Temple and Lehmann bounds for a Cornell potential with a softened coupling for charmonium in the s wave

In the continuum in three dimensions, H = −0.625∇² + V(r), in GeV and GeV⁻¹, for two quarks of mass 1.6, with V(r) = −0.6(1 − e^(−4r))/r + 0.16r. Bound the lowest level E with ℓ = 0, using N-term polynomials in r times r e^(−0.7r) or in r² times r e^(−0.175r²) as reduced radial functions. Errors are relative to the kinetic energy.

Bounds are rounded outwards (lower ones down, upper ones up), and Temple's parameter ρ is rounded down. Errors and the gap come from the printed numbers.

Temple's bound, E ≥ ⟨H⟩ − σ²/(ρ − ⟨H⟩) with σ² = ⟨H²⟩ − ⟨H⟩², follows from (H − E)(H − ρ) ≥ 0. It needs a ρ above ⟨H⟩ and no higher than the rest of this sector's spectrum. Interval arithmetic shows V ≥ 0.9454 − 0.009961875/sinh²(0.3r) − 1.5069375 sech²(0.3r). That Pöschl–Teller potential, a constant plus 0.625[α²s(s − 1)/sinh²(αr) − α²b(b + 1) sech²(αr)] with α = 0.3, s = 0.77 and b = 4.7, adds 0.625[−α²(b − s − 2n)²] to that constant for n nodes. It therefore has its second level at 0.9454 + 0.625[−(0.3·1.93)²] ≈ 0.7359, so take ρ = 0.73. For reference, node counting gives 0.2327061 < E < 0.2327062, with a kinetic energy near 0.336. The tables give the N-term Ritz upper bound, that state's variance and Temple bound, and Lehmann's lower bound. Brackets give errors from the middle of the node count's interval.

For u = r e^(−0.7r), Hu/u = 0.275/r − 0.30625 + 0.16r + 0.6e^(−4r)/r. ⟨1/r⟩ = 0.7, ⟨r⟩ = 15/7 ≈ 2.14286 and ⟨e^(−4r)/r⟩ = 343/7290 ≈ 0.0470508, so ⟨H⟩ ≈ 0.257338. The square is 0.075625/r² − 0.1684375/r + 0.1817890625 − 0.098r + 0.0256r² + 0.33e^(−4r)/r² − 0.3675e^(−4r)/r + 0.192e^(−4r) + 0.36e^(−8r)/r², so ⟨H²⟩ ≈ 0.0741125 − 0.1179063 + 0.1817891 − 0.2100000 + 0.1567347 + 0.0838444 − 0.0172912 + 0.0033458 + 0.0525447 ≈ 0.20717 and σ² ≈ 0.14095. Temple subtracts 0.14095/0.47266 ≈ 0.2982.
With u normalized and ru added, the matrices of 1, H and H² are S ≈ [[1, 2.14286], [2.14286, 6.12245]], H ≈ [[0.257338, 0.608798], [0.608798, 2.84364]] and G ≈ [[0.207174, 0.0160946], [0.0160946, 2.27626]]. From the unrounded entries, Ritz's equation is λ² − 1.18256λ + 0.235945 ≈ 0. Lehmann's bound, the best Temple bound in the span, is the root below ρ of det(G − ρH − λ(H − ρS)), here λ² − 6.53621λ + 1.24263 ≈ 0.
N | Ritz | its σ² | its Temple bound | Lehmann
1 | 0.258 (7.5%) | 0.141 | −0.041 (81%) | −0.041 (81%)
2 | 0.255 (6.6%) | 0.199 | −0.164 (118%) | 0.195 (11%)
3 | 0.2397 (2.1%) | 0.0553 | 0.126 (32%) | 0.2234 (2.8%)
4 | 0.23334 (0.19%) | 0.00650 | 0.220 (3.8%) | 0.2296 (0.92%)
6 | 0.232728 (0.0065%) | 0.000673 | 0.2313 (0.42%) | 0.23210 (0.18%)
8 | 0.232722 (0.0047%) | 0.000992 | 0.2307 (0.60%) | 0.23228 (0.13%)
At N = 8 (0.2 s), the Ritz state's innermost 1% of probability carries 92% of σ², and its outermost 1% carries under 1%. The node count's ρ = 0.805 would take Lehmann's bound to 0.23255 (0.046%).

For u = r e^(−0.175r²), Hu/u = −0.6/r + 0.65625 + 0.16r − 0.0765625r² + 0.6e^(−4r)/r. ⟨1/r⟩ = √35/(5√π) ≈ 0.667558, ⟨r⟩ = 4√35/(7√π) ≈ 1.90731, ⟨r²⟩ = 30/7 ≈ 4.28571 and ⟨e^(−4r)/r⟩ ≈ 0.0260236, so ⟨H⟩ ≈ 0.248374. The square is 0.36/r² − 0.7875/r + 0.2386640625 + 0.301875r − 0.07488828125r² − 0.0245r³ + 0.00586181640625r⁴ − 0.72e^(−4r)/r² + 0.7875e^(−4r)/r + 0.192e^(−4r) − 0.091875r e^(−4r) + 0.36e^(−8r)/r², so ⟨H²⟩ ≈ 0.25200 − 0.52570 + 0.23866 + 0.57577 − 0.32095 − 0.26702 + 0.17944 − 0.08083 + 0.02049 + 0.00224 − 0.00070 + 0.02081 ≈ 0.09421 and σ² ≈ 0.03252. Temple subtracts 0.03252/0.4816 ≈ 0.06752.
Adding r²u gives S ≈ [[1, 4.28571], [4.28571, 30.6122]], H ≈ [[0.248374, 1.07277], [1.07277, 15.7778]] and G ≈ [[0.094208, 0.390226], [0.390226, 12.6475]]. From the unrounded entries, Ritz's equation is λ² − 1.15852λ + 0.226050 ≈ 0. Lehmann's is λ² − 1.49399λ + 0.237907 ≈ 0.
N | Ritz | its σ² | its Temple bound | Lehmann
1 | 0.2484 (4.7%) | 0.0325 | 0.180 (16%) | 0.180 (16%)
2 | 0.2484 (4.7%) | 0.0326 | 0.180 (16%) | 0.181 (15%)
3 | 0.2369 (1.2%) | 0.01773 | 0.200 (9.7%) | 0.208 (7.4%)
4 | 0.2360 (0.98%) | 0.0154 | 0.204 (8.5%) | 0.208 (7.4%)
6 | 0.23398 (0.38%) | 0.00942 | 0.214 (5.6%) | 0.217 (4.7%)
8 | 0.23335 (0.19%) | 0.00635 | 0.220 (3.8%) | 0.222 (3.2%)
At N = 8 (3.1 s), the Ritz state's innermost 1% of probability carries 50% of σ², and its outermost 1% carries 4%.

With ρ = 0.73, the tables give at best 0.23228 ≤ E ≤ 0.232722, a gap of 0.13%.